An angle-dependent inverse-square term in two dimensions

(a) In polar coordinates in two dimensions, let K = −∇² − 2/r + V(θ)/r² with V = (1/2) cos 2θ + (1/20) cos 3θ (ħ²/2m = 1). Decide whether K is bounded below among states odd in θ, and if so enclose its lowest energy E₀ there.
(b) As in (a), with V = (1/2) cos 2θ + (1/5) cos 3θ.
(c) As in (a), with V = (1/2) cos 2θ + cos 3θ.

Bounds are rounded outwards (lower ones down, upper ones up). Gaps and percentages come from the rounded numbers as printed.

(a) Let Λ be the lowest level among states odd in θ of the angular operator H = −d²/dθ² + V. The radial problem has Λ/r², so by Hardy's inequality K is bounded below in this sector if Λ > 0, and not if Λ < 0. Writing ψ = f(θ) sin θ turns H into −Δ + V on f, where Δf = f″ + 2f′ cot θ, with weight sin²θ, and V gains the constant 1. With c = cos θ ∈ [−1, 1] and the constant 1 included, V = c³/5 + c² − 3c/20 + 1/2.

For real W(θ), integrating ‖f′ + Wf‖² by parts gives H = A†A + U, with A = d/dθ + W and U = V + div W − W², where div W = W′ + 2W cot θ. As A†A ≥ 0, Λ ≥ inf U, and a number lies under U if the difference can be written with no negative term. With W = (bc² + ac) sin θ, U = b²c⁶ + 2abc⁵ + (a² − b²)c⁴ + (−2ab + 5b + 1/5)c³ + (−a² + 4a + 1)c² − (2b + 3/20)c + 1/2 − a, and inf U is largest near a = −0.214 and b = −0.0632. For W = (−c²/15 − 5c/24) sin θ,
  div W = −c³/3 − 5c²/6 + 2c/15 + 5/24 and W² = −c⁶/225 − c⁵/36 − 187c⁴/4800 + c³/36 + 25c²/576
  U = c⁶/225 + c⁵/36 + 187c⁴/4800 − 29c³/180 + 71c²/576 − c/60 + 17/24
  U − 353/500 = (5/168)(c − 7/25)² + c²(c − 7/8)²[(1/225)(c + 4)² + 2/75] + c²(1879/100800 − 31c/1800) ≥ 0
so Λ ≥ 353/500 = 0.706.

Take f = 1 − c²/8, so that f′ = (c/4) sin θ. Averaging over the normalized measure, ⟨cⁿ⁺²⟩/⟨cⁿ⟩ = (n + 1)/(n + 4) and odd moments vanish, so ⟨c²⟩ = 1/4, ⟨c⁴⟩ = 1/8 and ⟨c⁶⟩ = 5/64. Then
  norm = ⟨c⁴/64 − c²/4 + 1⟩ = 1/512 − 1/16 + 1 = 481/512
  kinetic = ⟨−c⁴/16 + c²/16⟩ = −1/128 + 1/64 = 1/128
  potential = ⟨c⁷/320 + c⁶/64 − 67c⁵/1280 − 31c⁴/128 + 19c³/80 + 7c²/8 − 3c/20 + 1/2⟩ = 5/4096 − 31/1024 + 7/32 + 1/2 = 2825/4096
and Λ ≤ (1/128 + 2825/4096)/(481/512) = 2857/3848 < 0.74247.

So K is bounded below in this sector. Its Friedrichs extension has E₀ = −4/(1 + 2√Λ)², which increases with Λ: E₀ ≥ −4/(1 + 2√(353/500))² > −0.55672 and E₀ ≤ −4/(1 + 2√(2857/3848))² < −0.53933.

So −0.55672 ≤ E₀ ≤ −0.53933, a gap of 3.2% of the binding energy. Numerically (uncertified) E₀ ≈ −0.539463. On the same scale the lower bound misses it by 3.2%, and the upper by 0.025%.

(b) With c = cos θ ∈ [−1, 1] and the constant 1 included, V = 4c³/5 + c² − 3c/5 + 1/2.

With W = (bc² + ac) sin θ, U = b²c⁶ + 2abc⁵ + (a² − b²)c⁴ + (−2ab + 5b + 4/5)c³ + (−a² + 4a + 1)c² − (2b + 3/5)c + 1/2 − a, and inf U is largest near a = −0.138 and b = −0.221. For W = (−c²/6 − c/6) sin θ,
  div W = −5c³/6 − 2c²/3 + c/3 + 1/6 and W² = −c⁶/36 − c⁵/18 + c³/18 + c²/36
  U = c⁶/36 + c⁵/18 − 4c³/45 + 11c²/36 − 4c/15 + 2/3
  U − 3/5 = (c − 1/2)²[(1/36)c²(c + 3/2)² + (1/72)(c − 6/5)² + 101/450] + (5/576)(c − 4/5)² ≥ 0
so Λ ≥ 3/5 = 0.6.

Take f = 1 + c/10, so that f′ = −(1/10) sin θ. Averaging over the normalized measure, ⟨cⁿ⁺²⟩/⟨cⁿ⟩ = (n + 1)/(n + 4) and odd moments vanish, so ⟨c²⟩ = 1/4 and ⟨c⁴⟩ = 1/8. Then
  norm = ⟨c²/100 + c/5 + 1⟩ = 1/400 + 1 = 401/400
  kinetic = ⟨−c²/100 + 1/100⟩ = −1/400 + 1/100 = 3/400
  potential = ⟨c⁵/125 + 17c⁴/100 + 497c³/500 + 177c²/200 − c/2 + 1/2⟩ = 17/800 + 177/800 + 1/2 = 297/400
and Λ ≤ (3/400 + 297/400)/(401/400) = 300/401 < 0.7482.

So K is bounded below in this sector. Its Friedrichs extension has E₀ = −4/(1 + 2√Λ)², which increases with Λ: E₀ ≥ −4/(1 + 2√(3/5))² = −4/(1 + 2√15/5)² > −0.6156 and E₀ ≤ −4/(1 + 2√(300/401))² < −0.5367.

So −0.6156 ≤ E₀ ≤ −0.5367, a gap of 15% of the binding energy. Numerically (uncertified) E₀ ≈ −0.54112. On the same scale the lower bound misses it by 14%, and the upper by 0.82%.

(c) With c = cos θ ∈ [−1, 1] and the constant 1 included, V = 4c³ + c² − 3c + 1/2.

With W = (bc² + a) sin θ, U = b²c⁶ + (2ab − b²)c⁴ + (5b + 4)c³ + (a² − 2ab + 1)c² + (3a − 2b − 3)c + 1/2 − a², and inf U is largest near a = 0.267 and b = −0.960. For W = (1/3 − c²) sin θ,
  div W = 3c − 5c³ and W² = −c⁶ + 5c⁴/3 − 7c²/9 + 1/9
  U = c⁶ − 5c⁴/3 − c³ + 16c²/9 + 7/18
  U − 7/18 = c⁶ − 5c⁴/3 − c³ + 16c²/9 = c²(1 − c)[(1 − c)[(c + 1)² + 1/3] + 1/3] + c²/9 ≥ 0
so Λ ≥ 7/18 > 0.388.

Take f = 1 + c/3, so that f′ = −(1/3) sin θ. Averaging over the normalized measure, ⟨cⁿ⁺²⟩/⟨cⁿ⟩ = (n + 1)/(n + 4) and odd moments vanish, so ⟨c²⟩ = 1/4 and ⟨c⁴⟩ = 1/8. Then
  norm = ⟨c²/9 + 2c/3 + 1⟩ = 1/36 + 1 = 37/36
  kinetic = ⟨−c²/9 + 1/9⟩ = −1/36 + 1/9 = 1/12
  potential = ⟨4c⁵/9 + 25c⁴/9 + 13c³/3 − 17c²/18 − 8c/3 + 1/2⟩ = 25/72 − 17/72 + 1/2 = 11/18
and Λ ≤ (1/12 + 11/18)/(37/36) = 25/37 < 0.676.

So K is bounded below in this sector. Its Friedrichs extension has E₀ = −4/(1 + 2√Λ)², which increases with Λ: E₀ ≥ −4/(1 + 2√(7/18))² = −4/(1 + √14/3)² > −0.793 and E₀ ≤ −4/(1 + 2√(25/37))² < −0.572.

So −0.793 ≤ E₀ ≤ −0.572, a gap of 38% of the binding energy. Numerically (uncertified) E₀ ≈ −0.5867. On the same scale the lower bound misses it by 35%, and the upper by 2.5%.